Building a superpotential for a sum of two powers in four dimensions, one function at a time

In the continuum in four dimensions, H = −∇² + V(r) (ħ = 1, mass ½), with V(r) = r³ + 4√r. Bound the lowest level E with ℓ = 0 and with ℓ = 2 by factorizing H. Errors are relative to the kinetic energy.

Bounds are rounded outwards (lower ones down, upper ones up). Errors come from the printed numbers, unless stated otherwise.

For ℓ = 0 and any φ(r), let A = d/dr − 3/(2r) + φ. On reduced radial functions H = A†A + L, where L = V + φ′ + 3φ/r − φ², so E ≥ inf L (Barta), as A†A ≥ 0. If the solution of Au = 0 has a finite norm and energy, it gives the upper bound ⟨L⟩. Maximizing inf L is a convex problem. Of 35 candidate terms, each step adds the one that does best and can be rounded and proved in interval arithmetic, with near ties going to the shorter formula. A few of the others, picked by rank, are compared with it, using unrounded and uncertified optima. The tables give each step's bounds, L at a few radii, and the time to round and prove the lower bound. Errors are measured from the middle of the node count's interval.

1. Alone, r e^(−0.2r) leaves an error of 15%. Using r/√(4 + r²) instead would make it 1.5 times as large, and using r/(4 + r²) instead would make it 1.6 times as large. With φ = 2.1r e^(−0.2r), L = 4√r + r³ + 8.4e^(−0.2r) − 0.42r e^(−0.2r) − 4.41r²e^(−0.4r) ≥ 8.37, tightest at r ≈ 0 and 1.3.
2. Adding r/√(4 + r²) removes 42% of the error. That gain would be 47% as large with r e^(−25r²), 47% with a constant and 1.6% with r. With φ = 16r e^(−0.2r) − 25.4r/√(4 + r²), L = 4√r + r³ + 64e^(−0.2r) − 3.2r e^(−0.2r) − 101.6/√(4 + r²) − 256r²e^(−0.4r) + 812.8r²e^(−0.2r)/√(4 + r²) − 645.16r²/(4 + r²) + 25.4r²/(4 + r²)^(3/2) ≥ 8.58, tightest at r ≈ 1.0.
3. Adding r/√(0.25 + r²) removes 94% of the error. That gain would be 93% as large with r/(0.25 + r²), under 1% with r^(1/4) and under 1% with a constant. With φ = 11.6r e^(−0.2r) − 16.41r/√(4 + r²) − 0.591r/√(0.25 + r²), φ′ = 2.32(5 − r)e^(−0.2r) − 65.64/(4 + r²)^(3/2) − 1.182/(1 + 4r²)^(3/2) and L ≥ 8.848, tightest at r ≈ 0.81 and 1.5.
4. Adding r e^(−0.04r²) removes 35% of the error. That gain would be 77% as large with r/(25 + r²). With φ = 16r e^(−0.2r) − 19.6r/√(4 + r²) − 0.996r/√(0.25 + r²) − 1.8853r e^(−0.04r²), φ′ = (16 − 3.2r)e^(−0.2r) − 78.4/(4 + r²)^(3/2) − 1.992/(1 + 4r²)^(3/2) + 0.075412(2r² − 25)e^(−0.04r²) and L ≥ 8.854, tightest at r ≈ 0.94 and 1.6.
5. Adding r e^(−4r²) removes 72% of the error. That gain would be 80% as large with r/(4 + r²). With φ = 26.6r e^(−0.2r) − 25.6r/√(4 + r²) − 2.175r/√(0.25 + r²) − 7.0299r e^(−0.04r²) + 0.235r e^(−4r²), φ′ = 5.32(5 − r)e^(−0.2r) − 102.4/(4 + r²)^(3/2) − 4.35/(1 + 4r²)^(3/2) + 0.281196(2r² − 25)e^(−0.04r²) + 0.235(1 − 8r²)e^(−4r²) and L ≥ 8.8621, tightest at r ≈ 0.43, 0.79, 1.2 and 1.8.

A validated node count gives 8.86520 < E < 8.86521, with a kinetic energy near 3.32.
step | lower | error | upper | error | L(0.2) | L(0.64) | L(1) | L(1.4) | L(2) | time
1 | 8.37 | 15% | u ∉ L² | – | 9.62 | 9.22 | 8.58 | 8.44 | 10.80 | 10 ms
2 | 8.58 | 8.6% | u ∉ L² | – | 11.95 | 9.10 | 8.58 | 8.68 | 8.66 | 30 ms
3 | 8.848 | 0.52% | u ∉ L² | – | 8.975 | 8.855 | 8.854 | 8.855 | 9.079 | 80 ms
4 | 8.854 | 0.34% | u ∉ L² | – | 8.955 | 8.868 | 8.855 | 8.860 | 8.985 | 80 ms
5 | 8.8621 | 0.094% | u ∉ L² | – | 9.115 | 8.8634 | 8.8625 | 8.8633 | 8.8687 | 0.2 s

Refitting without one term multiplies the final unrounded error by 27 (r e^(−0.2r)), 43 (r/√(4 + r²)), 14 (r/√(0.25 + r²)), 4.6 (r e^(−0.04r²)) and 3.4 (r e^(−4r²)). At step 4 the dual optimum (uncertified), the lowest-energy distribution that these terms can't rule out, puts probabilities 0.10, 0.66 and 0.24 at r ≈ 0.358, 0.925 and 1.62. Its ⟨r⟩ ≈ 1.04 and ⟨V⟩ ≈ 5.55 compare with the true 1.03 and 5.54.

For ℓ = 2, L = V + φ′ + 7φ/r − φ².

1. Alone, r/(25 + r²) leaves an error of 7.7%. Using r/√(25 + r²) instead would make it about the same, and using r e^(−0.04r²) instead would make it about the same. With φ = 47r/(25 + r²), L = 4√r + r³ + 376/(25 + r²) − 2303r²/(25 + r²)² ≥ 15.03, tightest at r ≈ 0 and 1.6. Here u = r^(7/2) (25 + r²)^(−47/2).
2. Adding r e^(−0.04r²) removes 17% of the error. That gain would be 41% as large with 1/√r. With φ = 302r/(25 + r²) − 10.19r e^(−0.04r²), L = 4√r + r³ − 81.52e^(−0.04r²) + 0.8152r²e^(−0.04r²) − 103.8361r²e^(−0.08r²) + 2416/(25 + r²) + 6154.76r²e^(−0.04r²)/(25 + r²) − 91808r²/(25 + r²)² ≥ 15.12, tightest at r ≈ 0 and 1.7. Here u = r^(7/2) (25 + r²)⁻¹⁵¹ exp(−127.375e^(−0.04r²)).
3. Adding a constant removes 23% of the error. That gain would be about as large with 1/r. With φ = 305r/(25 + r²) − 10.4r e^(−0.04r²) + 0.0008, L = 0.0056/r − 0.00000064 + 4√r + r³ − 83.2e^(−0.04r²) + 0.01664r e^(−0.04r²) + 0.832r²e^(−0.04r²) − 108.16r²e^(−0.08r²) + 2440/(25 + r²) − 0.488r/(25 + r²) + 6344r²e^(−0.04r²)/(25 + r²) − 93635r²/(25 + r²)² ≥ 15.22, tightest at r ≈ 0.020 and 1.5.

A validated node count gives 15.5635 < E < 15.5636, with a kinetic energy near 6.93.
step | lower | error | upper | error | L(0.6) | L(1.1) | L(1.5) | L(1.9) | L(2) | time
1 | 15.03 | 7.7% | 15.620 | 0.81% | 16.85 | 15.82 | 15.09 | 15.36 | 15.67 | 9 ms
2 | 15.12 | 6.4% | 15.581 | 0.25% | 16.93 | 15.93 | 15.23 | 15.27 | 15.43 | 20 ms
3 | 15.22 | 5.0% | 15.585 | 0.31% | 16.34 | 15.62 | 15.23 | 15.62 | 15.87 | 50 ms